Cutting [5]cycloparaphenylene into fragments: lower bounds in the extended Hubbard model

The molecule is C₃₀H₂₀, with the SMILES C1=CC2=CC=C1C1=CC=C(C=C1)C1=CC=C(C=C1)C1=CC=C(C=C1)C1=CC=C2C=C1. Its 30 carbons, numbered in that order, have one π orbital each, and the 35 bonds are 1–2–…–12, 13–14–15–16–17–18, 19–20–21–22–23–24, 25–26–27–28–29–30, 1–6, 3–28, 7–12, 10–13, 13–18, 16–19, 19–24, 22–25 and 25–30. The Hamiltonian is H = −t Σ hᵢⱼ + U Σ nᵢ↑nᵢ↓ + V Σ (nᵢ − 1)(nⱼ − 1), where hᵢⱼ = Σσ (c†ᵢσ cⱼσ + h.c.) hops along a bond. Here t = 1, U = 12 and V = 1.5 on the bonds, so energies are in units of t.

We bound E₀, the lowest energy of this finite lattice model with 30 π electrons, using interacting pieces of at most six atoms.

Bounds are rounded outwards (lower ones down, upper ones up). Gaps and percentages come from the printed numbers.

From above, the best determinant found, which breaks spin symmetry with |n↑ − n↓| up to 0.96, gives −6.570 and a matrix-product state of bond dimension 300 gives E₀ ≤ −8.560, with a hopping energy of −16.6. For a lower bound, put xᵢ = nᵢ − 1 and qᵢ = xᵢ²/2. Since Σxᵢ = 0, the on-site terms equal 12Σqᵢ. If H is cut into pieces, E₀ is at least the sum of their lowest eigenvalues, each taken over all electron numbers N and spins S (Anderson's bound).

Start with the stars (an atom and its neighbours). Each term is shared equally among those of the 30 pieces that contain it. Like pieces share a row.

piece | how many | N, S | energy ≥
−(1/2)(h₁₂ + h₂₃) + 4(q₁ + q₂) + 3q₃ + (3/4)(x₁x₂ + x₂x₃) | 20 | 3, 1/2 | −0.4544
−(1/2)(h₁₆ + h₅₆ + h₆₇) + 4(q₁ + q₅) + 3(q₆ + q₇) + (3/4)(x₁x₆ + x₅x₆ + x₆x₇) | 10 | 4, 1 | −0.6680

So E₀ ≥ −20×0.4544 − 10×0.6680 = −15.7680. The pieces' ground states disagree: ⟨h₁₆⟩ is 0.71 in {1, 5, 6, 7} but 0.93 in {1, 2, 6} (the symmetry-averaged trial state has 0.48), and ⟨q₃⟩ is 0.039 in {1, 2, 3} but 0.091 in {2, 3, 4, 28} (the trial state has 0.029). Moving a little of a term to the piece where it contributes the higher energy raises the sum.

The next table tunes the shares, then adds a free-electron piece that spans the whole graph (its minimum is −Σ|one-electron levels|), and then lets overlapping pieces trade terms Sᵢ·Sⱼ, xᵢxⱼ and longer hops that cancel in the sum. A linking piece is a bond that those rings miss, with its neighbours if that makes at most six.

pieces | how many | atoms in each | equal | tuned | free piece | trades | gap/hopping energy | seconds
bonds | 35 | 2 | −31.30 | −30.93 | −28.63 | −28.63 | 121% | 0.6
stars | 30 | 3–4 | −15.77 | −10.83 | −10.83 | −10.78 | 13% | 2.6
connected triples | 50 | 3 | −18.02 | −13.35 | −13.35 | −13.35 | 29% | 1.7
hexagons with linking pieces | 10 | 6 | −14.06 | −9.62 | −9.62 | −9.48 | 5.5% | 13
connected sets of four | 80 | 4 | −16.76 | −10.32 | −10.32 | −9.97 | 8.5% | 8.2
bonds with all their neighbours | 35 | 4–6 | −14.60 | −9.78 | −9.78 | −9.54 | 5.9% | 21

For the hexagons with linking pieces, the three steps remove 81%, 0% and 3% of the equal shares' gap.

Here is a whole certificate on the hexagons with linking pieces, with the shares from the column “trades” rounded. One piece is left with no terms. Copies are images under the symmetries of H. A piece's slack is its mean in the symmetry-averaged trial state less its bound.

piece | copies | N, S | energy ≥ | slack
−(h₁₂ + h₄₅) − 0.6(h₁₆ + h₂₃ + h₃₄ + h₅₆) + 11.6(q₁ + q₂ + q₄ + q₅) + 0.8(q₃ + q₆) + 1.5(x₁x₂ + x₄x₅) + 0.4(x₁x₅ + x₂x₄) + 0.1(x₁x₆ + x₂x₃ + x₃x₄ + x₅x₆) − 0.1(S₁·S₅ + S₁·S₆ + S₂·S₃ + S₂·S₄ + S₃·S₄ + S₅·S₆) | 5 | 6, 0 | −1.122 | 0.084
−0.4(h₁₆ + h₅₆ + h₇₈ + h₇,₁₂) − h₆₇ + 0.4(q₁ + q₅ + q₈ + q₁₂) + 11.2(q₆ + q₇) − 0.4(x₁x₅ + x₈x₁₂) + 1.4(x₁x₆ + x₅x₆ + x₇x₈ + x₇x₁₂) + 1.5x₆x₇ + 0.1(S₁·S₅ + S₁·S₆ + S₅·S₆ + S₇·S₈ + S₇·S₁₂ + S₈·S₁₂) | 5 | 6, 0 | −0.782 | 0.108

So E₀ ≥ −5×1.122 − 5×0.782 = −9.520. The slacks of all copies add up to 0.960, which is this certificate's gap, and 56% of that lies in the piece on {1, 5, 6, 7, 8, 12} and its images. The best entry in the table of all the cuts gives −9.48 ≤ E₀ ≤ −8.560.